Certifying the spin gap of a C₁₀H₁₀ non-Kekulé diradical with one square in the Hubbard model

The molecule is C₁₀H₁₀, with the SMILES [CH2]C=CC=C1C(=C)C=C1[CH2]. Its 10 carbons, numbered in that order, have one π orbital each, and the 10 bonds are 1–2–…–7, 8–9–10, 5–9 and 6–8. The Hamiltonian is H = −t Σ hᵢⱼ + U Σ nᵢ↑nᵢ↓, where hᵢⱼ = Σσ (c†ᵢσ cⱼσ + h.c.) hops along a bond. Here t = 1 and U = 3, so energies are in units of t.

For 10 π electrons in this finite lattice model, E(S) is the lowest energy with total spin S. Which spin lies lowest, and by how much?

Bounds are rounded outwards (lower ones down, upper ones up). Gaps and ratios come from the rounded numbers.

The Hückel levels are ±2.367, ±1.631, ±1, ±0.859 and 0 (twice), so 10 free electrons leave an open shell, with two in the two orbitals at 0. That level is spanned by |1⟩ − |3⟩ + |5⟩ − |8⟩ and |1⟩ − |3⟩ + |5⟩ − |7⟩ − |10⟩. Atoms 1, 3, 5, 7, 8 and 10 form one sublattice, against four in the other, so Lieb's theorem gives S = 1, but not the size of the gap. The table has the first four of the six possible spins.

S | multiplets | free electrons | E(S) ≤ (Lanczos vector)
0 | 19,404 | −11.71 | −6.297
1 | 29,700 | −11.71 | −6.473
2 | 12,375 | −10.00 | −5.538
3 | 1,925 | −8.00 | −4.421

The trial states suggest Δ = E(0) − E(1) ≈ 0.176, but a positive lower bound on Δ needs a lower bound on E(0) above −6.473. We minimize ⟨H⟩ over moments for which ⟨A†B⟩ is a positive semidefinite matrix, and verify the dual solution in interval arithmetic. The sector enters as ⟨A†Z⟩ = 0 for Z = Σnᵢ − 10 and the total Sᶻ − S and S⁺, which annihilate a multiplet's top state. Moments are averaged over particle–hole conjugation and the symmetry (6↔9, 7↔10). Rung 0 draws A and B from 1, cᵢσ, nᵢ, nᵢ↑nᵢ↓, cᵢ↑cᵢ↓ and the spins Sᵢ, and each later rung adds a family, all together with adjoints, spin-rotated images and i ↔ j.

rung | added | moments | seconds | E(0) ≥ | E(1) ≥ | Δ ≥ | Δ ≤
0 | – | 148 and 262 | 0.2 | −11.714 | −11.714 | −5.241 | 5.417
1 | nᵢ↓cᵢ↑ on the 10 atoms | 192 and 353 | 0.2 | −7.337 | −7.037 | −0.864 | 0.740
2 | Sᶻᵢcⱼ↑ + S⁻ᵢcⱼ↓ on the 10 bonds | 332 and 659 | 0.6 | −6.781 | −6.687 | −0.308 | 0.390
3 | Sᶻᵢcₖ↑ + S⁻ᵢcₖ↓ on the 11 pairs i, k two bonds apart | 584 and 1201 | 2.4 | −6.659 | −6.612 | −0.186 | 0.315
4 | nᵢcⱼ↑ on the 10 bonds | 862 and 1800 | 6.3 | −6.645 | −6.596 | −0.172 | 0.299
5 | c†ⱼ↓cᵢ↑cᵢ↓ on the 10 bonds | 1210 and 2536 | 14 | −6.602 | −6.561 | −0.129 | 0.264
6 | c†ᵢσ cⱼσ′ and cᵢσ cⱼσ′ on the 10 bonds | 1347 and 2836 | 19 | −6.598 | −6.558 | −0.125 | 0.261

No rung proves Δ > 0: the last leaves 0.301 between the bounds on E(0), which is 1.7 times the expected gap. The differences of each rung's two lower bounds, −0.300, −0.094, −0.047, −0.049, −0.041 and −0.040 from rung 1 on, are only estimates, and rungs 1, 2, 3, 4, 5 and 6 have the sign opposite to the trial states'.

Fixing Sᶻ = 0 alone could never prove this order, since the triplet has such a component too. At rung 4 the bound with no condition on the spin is −6.677, against −6.645 for S = 0.

Some uncertified moments at rung 6, beside the symmetry-averaged trial states', are:

moment | S = 0, optimum | S = 0, trial | S = 1, optimum | S = 1, trial
⟨Sᶻ₁⟩ | 0.000 | 0.000 | 0.185 | 0.182
⟨Sᶻ₂⟩ | 0.000 | 0.000 | −0.065 | −0.082
⟨Sᶻ₃⟩ | 0.000 | 0.000 | 0.176 | 0.197
⟨Sᶻ₄⟩ | 0.000 | 0.000 | −0.082 | −0.110
⟨Sᶻ₅⟩ | 0.000 | 0.000 | 0.189 | 0.216
⟨Sᶻ₆⟩ | 0.000 | 0.000 | −0.091 | −0.109
⟨Sᶻ₇⟩ | 0.000 | 0.000 | 0.246 | 0.255
⟨Sᶻ₈⟩ | 0.000 | 0.000 | 0.287 | 0.305
⟨h₁₂⟩ | 1.280 | 1.173 | 1.323 | 1.369
⟨h₂₃⟩ | 1.011 | 1.119 | 0.949 | 0.915
⟨h₃₄⟩ | 1.085 | 0.794 | 1.129 | 1.141
⟨h₄₅⟩ | 1.146 | 1.373 | 1.093 | 1.082
⟨h₅₆⟩ | 0.728 | 0.542 | 0.710 | 0.688
⟨h₆₇⟩ | 1.208 | 1.228 | 1.225 | 1.249
⟨h₆₈⟩ | 0.856 | 0.958 | 0.842 | 0.840
electrons per orbital at −1.000 | 1.800 | 1.785 | 1.784 | 1.789
electrons per orbital at −0.859 | 1.777 | 1.746 | 1.758 | 1.767
electrons per orbital at 0.000 | 1.000 | 1.000 | 1.000 | 1.000
electrons per orbital at 0.859 | 0.223 | 0.255 | 0.242 | 0.233

For other values of U the first rungs give these lower bounds on Δ.

U | E(1) ≤ | E(0) ≤ | difference | rung 1 | rung 2 | rung 3 | rung 4 | rung 5
1 | −9.580 | −9.485 | 0.095 | −0.332 | −0.123 | −0.073 | −0.061 | −0.041
2 | −7.840 | −7.688 | 0.152 | −0.635 | −0.232 | −0.142 | −0.128 | −0.091
4 | −5.425 | −5.248 | 0.177 | −1.006 | −0.345 | −0.201 | −0.188 | −0.147
8 | −3.145 | −3.013 | 0.132 | −1.040 | −0.302 | −0.146 | −0.138 | −0.109
16 | −1.652 | −1.577 | 0.075 | −0.712 | −0.177 | −0.063 | −0.059 | −0.047